Blume–Capel model on the A15 lattice, with J₁, J₂, J₃, J₄ and D

The infinite A15 lattice has sites (0,0,0), (2,2,2) of type A and (0,2,−1), (2,−1,0), (2,1,0), (0,2,1), (−1,0,2), (1,0,2) of type B, repeated with periods (4,0,0), (0,4,0) and (0,0,4), with metric R² = x² + y² + z². Each site has a spin S = 0 or ±1, and H = Σ J SᵢSⱼ + Σ D Sᵢ², counting each pair once, with couplings labelled by symmetry class.

class | R² | example | pairs per site
1 | 4 | (2,−1,0) to (2,1,0), B–B | 3/4
2 | 5 | (0,0,0) to (2,1,0), A–B | 3
3 | 6 | (2,1,0) to (0,2,1), B–B | 3
4 | 12 | (0,0,0) to (2,2,2), A–A | 1

Bound the ground-state energy per site, E₀, for (J₁, J₂, J₃, J₄, D) = (8, −6, 3, −5, 15), (3, −3, 1, −3, −1) and (3, 1, 2, −1, 4).

With spatial averages Q = ⟨S²⟩ and C = ⟨SᵢSⱼ⟩, the energy per site is E = (3/4)J₁C₁ + 3J₂C₂ + 3J₃C₃ + J₄C₄ + (1/4)DQ_A + (3/4)DQ_B. An inequality that holds in every state of a small cluster can be averaged over all the cluster's symmetry images. That makes it a linear constraint on these moments in any configuration, periodic or not. Below, a, b, c, … are the values on a cluster's sites, in order, and brackets give the classes of their pairs. Each step adds a constraint that the last optimum violates, and minimizes E again. The steps were picked from a wider search, with the final certificate known.

For (8, −6, 3, −5, 15), E = (15/4)Q_A + (45/4)Q_B + 6C₁ − 18C₂ + 9C₃ − 5C₄. Term by term, E ≥ −38 at the moments (Q_A, Q_B, C₁, C₂, C₃, C₄) = (0, 0, −1, 1, −1, 1).
On the pair a (0,0,0), b (2,2,2) [types AA; in class 4], the integer N = b−a has ⟨N⟩ = 0 and ⟨N²⟩ = 2Q_A − 2C₄, so N(N−1) ≥ 0 gives L₁ = Q_A − C₄ ≥ 0. It was −1 at the last optimum; now linear programming gives E ≥ −137/4 at (1, 0, −1, 1, −1, 1).
On (0,0,0), (2,1,0) [types AB; in class 2], b² − ab ≥ 0 in all 3² states, so L₂ = Q_B − C₂ ≥ 0. It was −1; now E ≥ −23 at (1, 1, −1, 1, −1, 1).
On the triangle a (0,0,0), b (2,1,0), c (0,2,1) [types ABB; ab, ac in class 2; bc in 3], b² + c² − ab − ac + 2bc ≥ 0 in all 3³ states, so L₃ = Q_B − C₂ + C₃ ≥ 0. It was −1; now E ≥ −14 at (1, 1, −1, 1, 0, 1).
On (2,−1,0), (0,0,0), (2,1,0) [types BAB; ac in 1; ab, bc in 2], a² + c² − ab + 2ac − bc ≥ 0 in all 3³ states, so L₄ = Q_B + C₁ − C₂ ≥ 0. It was −1; now E ≥ −8 at (1, 1, 0, 1, 0, 1).
On the sites of L₃, −ab − ac + bc ≥ −1 in all 3³ states, so L₅ = 1 − 2C₂ + C₃ ≥ 0. It was −1; now E ≥ −5 at (1, 1, −1, 0, −1, 1).
On (2,1,0), (0,2,1), (1,0,2) [types BBB; all pairs in class 3], a² + b² + c² + 2ab + 2ac + 2bc ≥ 0 in all 3³ states, so L₆ = Q_B + 2C₃ ≥ 0. It was −1; now E ≥ −19/4 at (1, 2/3, −1/3, 1/3, −1/3, 1).
On the tetrahedron a (2,−1,0), b (0,0,0), c (2,1,0), d (1,0,2) [types BABB; ac in 1; ab, bc, bd in 2; ad, cd in 3], a² + b² + c² − 2ab + 2ac + ad − 2bc − bd + cd ≥ 0 in all 3⁴ states, so L₇ = Q_A + 2Q_B + 2C₁ − 5C₂ + 2C₃ ≥ 0. It was −2/3; now E ≥ −7/2 at (1, 1/3, 0, 1/3, 0, 1).
On a (2,−1,0), b (0,0,0), c (2,1,0), d (1,0,2), e (3,0,2), f (2,2,2) [types BABBBA], add these lines, whose means follow the arrows:
  b² + f² → 2Q_A
  2(a² + c² + d² + e²) → 8Q_B
  4(ac + de) → 8C₁
  −3(bc + bd + cf + df) − 6(ab + ef) → −24C₂
  4(ad + ae + cd + ce) → 16C₃
  −4bf → −4C₄
Over 3⁶ states the least sum is −6, so L₈ = 3 + Q_A + 4Q_B + 4C₁ − 12C₂ + 8C₃ − 2C₄ ≥ 0. It was −2/3; now E ≥ −47/16 at (1, 1/4, 0, 1/4, 0, 1).
The certificate is E + 47/16 = (93/32)L₁ + 3L₂ + (9/4)L₃ + (21/8)L₄ + (27/32)L₈ + (13/32)(1 − C₄), in which no term is negative. From above, a search of periodic cells suggests S = −1 at (1,0,−2), (2,2,−2), (−2,−1,0), (0,0,0), (4,0,0), (0,4,0), (2,5,0), (0,2,1), (2,−2,2), (3,0,2), (−2,2,2), (2,2,2), (0,−2,3), (0,0,4); otherwise S = 0, with periods (4,4,4), (4,−4,4), (−4,4,4) (32-site cell). Per cell SᵢSⱼ sums to 0 over 24, 24 over 96, 0 over 96 and 32 over 32 pairs, which matches the optimum, so E₀ = −47/16.
Relative to the ordering energy (a uniformly random configuration’s energy minus this one’s), 10 + 47/16 = 207/16, the gap went 271%, 242%, 155%, 86%, 39%, 16%, 14%, 4.3%, 0, and dropping one constraint reopens it to 16% (L₁), 10% (L₂), 1.4% (L₃), 10% (L₄) or 4.3% (L₈). For general couplings the multipliers are (12J₂ + 11D)/32 on L₁, (−3J₁ − 12J₂ − 12J₃)/4 on L₂, (12J₂ + 12J₃ + 3D)/4 on L₃, (6J₁ + 12J₂ + 3D)/8 on L₄, (−12J₂ − 3D)/32 on L₈ and (12J₂ − 32J₄ − 5D)/32 on (1 − C₄). Varying J₂ alone, the proof holds for −27/4 ≤ J₂ ≤ −5.

For (3, −3, 1, −3, −1), E = −(1/4)Q_A − (3/4)Q_B + (9/4)C₁ − 9C₂ + 3C₃ − 3C₄. With L₁ to L₈, E ≥ −10 at (1, 1, 0, 1, 1, 1).
On the sites of L₄, −ab + ac − bc ≥ −1 in all 3³ states, so L₉ = 1 + C₁ − 2C₂ ≥ 0. It was −1; now E ≥ −17/2 at (1, 1, 0, 1/2, 0, 1).
The certificate is E + 17/2 = 2L₅ + (1/8)L₈ + (7/4)L₉ + (3/8)(1 − Q_A) + (5/4)(1 − Q_B) + (11/4)(1 − C₄). Take S = −1 at (1,0,−2), (−2,−1,0), (2,5,0), (0,2,1), (3,0,2), (0,−2,3); otherwise S = +1, with periods (4,4,4), (4,−4,4), (−4,4,4) (32-site cell). Per cell SᵢSⱼ sums to 0 over 24, 48 over 96, 0 over 96 and 32 over 32 pairs, which matches the optimum, so E₀ = −17/2.
Relative to the ordering energy, −2/3 + 17/2 = 47/6, the gap went 19%, 0, and dropping one constraint reopens it to 19% (L₅), 3.2% (L₈) or 19% (L₉). The simpler choice of S = −1 everywhere has moments (1, 1, 1, 1, 1, 1), so the certificate's nonzero term is L₈ = 6, and it lies (1/8)·6 = 3/4 above the lower bound.

For (3, 1, 2, −1, 4), E = Q_A + 3Q_B + (9/4)C₁ + 3C₂ + 6C₃ − C₄. With L₁ to L₉, E ≥ −21/4 at (0, 0, −1, −1, 0, 0).
On the sites of L₂, a² + ab ≥ 0 in all 3² states, so L₁₀ = Q_A + C₂ ≥ 0. It was −1, but (1, 0, −1, −1, 0, 1) still reaches −21/4.
On the tetrahedron a (0,0,0), b (2,1,0), c (0,2,1), d (1,0,2) [types ABBB; ab, ac, ad in 2; bc, bd, cd in 3], b² + c² + d² + ab + ac + ad + 2bc + 2bd + 2cd ≥ 0 in all 3⁴ states, so L₁₁ = Q_B + C₂ + 2C₃ ≥ 0. It was −1; now E ≥ −9/4 at (1/7, 1, −1, −1/7, −3/7, 1/7).
On the sites of L₈, add:
  2(b² + f²) → 4Q_A
  2(a² + c² + d² + e²) → 8Q_B
  4(ac + de) → 8C₁
  2(ab + ef) + bc + bd + cf + df → 8C₂
  4(ad + ae + cd + ce) → 16C₃
  −4bf → −4C₄
Over 3⁶ states the least sum is 0, so L₁₂ = Q_A + 2Q_B + 2C₁ + 2C₂ + 4C₃ − C₄ ≥ 0. It was −2; now E ≥ −1/4 at (1, 0, −1, −1, 1/2, −1).
On (2,−1,0), (2,1,0) [types BB; in class 1], a² + b² + 2ab ≥ 0 in all 3² states, so L₁₃ = Q_B + C₁ ≥ 0. It was −1, but (1, 1, −1, −1, 0, −1) still reaches −1/4.
On a (0,2,−1), b (2,−1,0), c (0,0,0), d (2,1,0), e (2,3,0), f (0,2,1), g (−1,0,2), k (1,0,2), l (3,0,2), m (2,2,2), o (0,2,3) [types BBABBBBBBAB], add:
  2(c² + m²) → 4Q_A
  2(d² + f² + k²) + a² + b² + e² + g² + l² + o² → 12Q_B
  2(af + bd + de + fo + gk + kl) → 12C₁
  ac + bc + cd + cf + cg + ck + dm + em + fm + km + lm + mo → 12C₂
  3(df + dk + fk) + 2(ad + ae + bk + bl + dl + ef + fg + go + ko) → 27C₃
  −4cm → −4C₄
Over 3¹¹ states the least sum is −1, so L₁₄ = 1 + 4Q_A + 12Q_B + 12C₁ + 12C₂ + 27C₃ − 4C₄ ≥ 0. It was −3; now E ≥ −5/44 at (1, 5/11, −5/11, −1, 3/11, 1/11).
On a cluster of 9 sites, optimized weights (not listed), checked on all 3⁹ states, give L₁₅ = 7Q_A + 22Q_B + 18C₁ + 22C₂ + 43C₃ − 7C₄ ≥ 0. It was −23/11; now E ≥ −1/64 at (0, 1/2, −1/16, 0, −1/4, −1/8).
The certificate is E + 1/64 = (9/16)L₁₁ + (39/64)L₁₂ + (1/64)L₁₄ + (3/64)L₁₅. Take S = 0 everywhere. Per cell SᵢSⱼ sums to 0 over 6, 0 over 24, 0 over 24 and 0 over 8 pairs, and the moments are (0, 0, 0, 0, 0, 0), so −1/64 ≤ E₀ ≤ 0. The gap, (1/64)·1 = 1/64, comes from L₁₄ = 1. The search did not close it.
Relative to the ordering energy, 8/3, the gap went 197%, 197%, 84%, 9.4%, 9.4%, 4.3%, 0.59%, and dropping one constraint widens it to 10% (L₁₁), 1.3% (L₁₂), 1.2% (L₁₄) or 4.3% (L₁₅).

The searches whose results were kept took 1 s.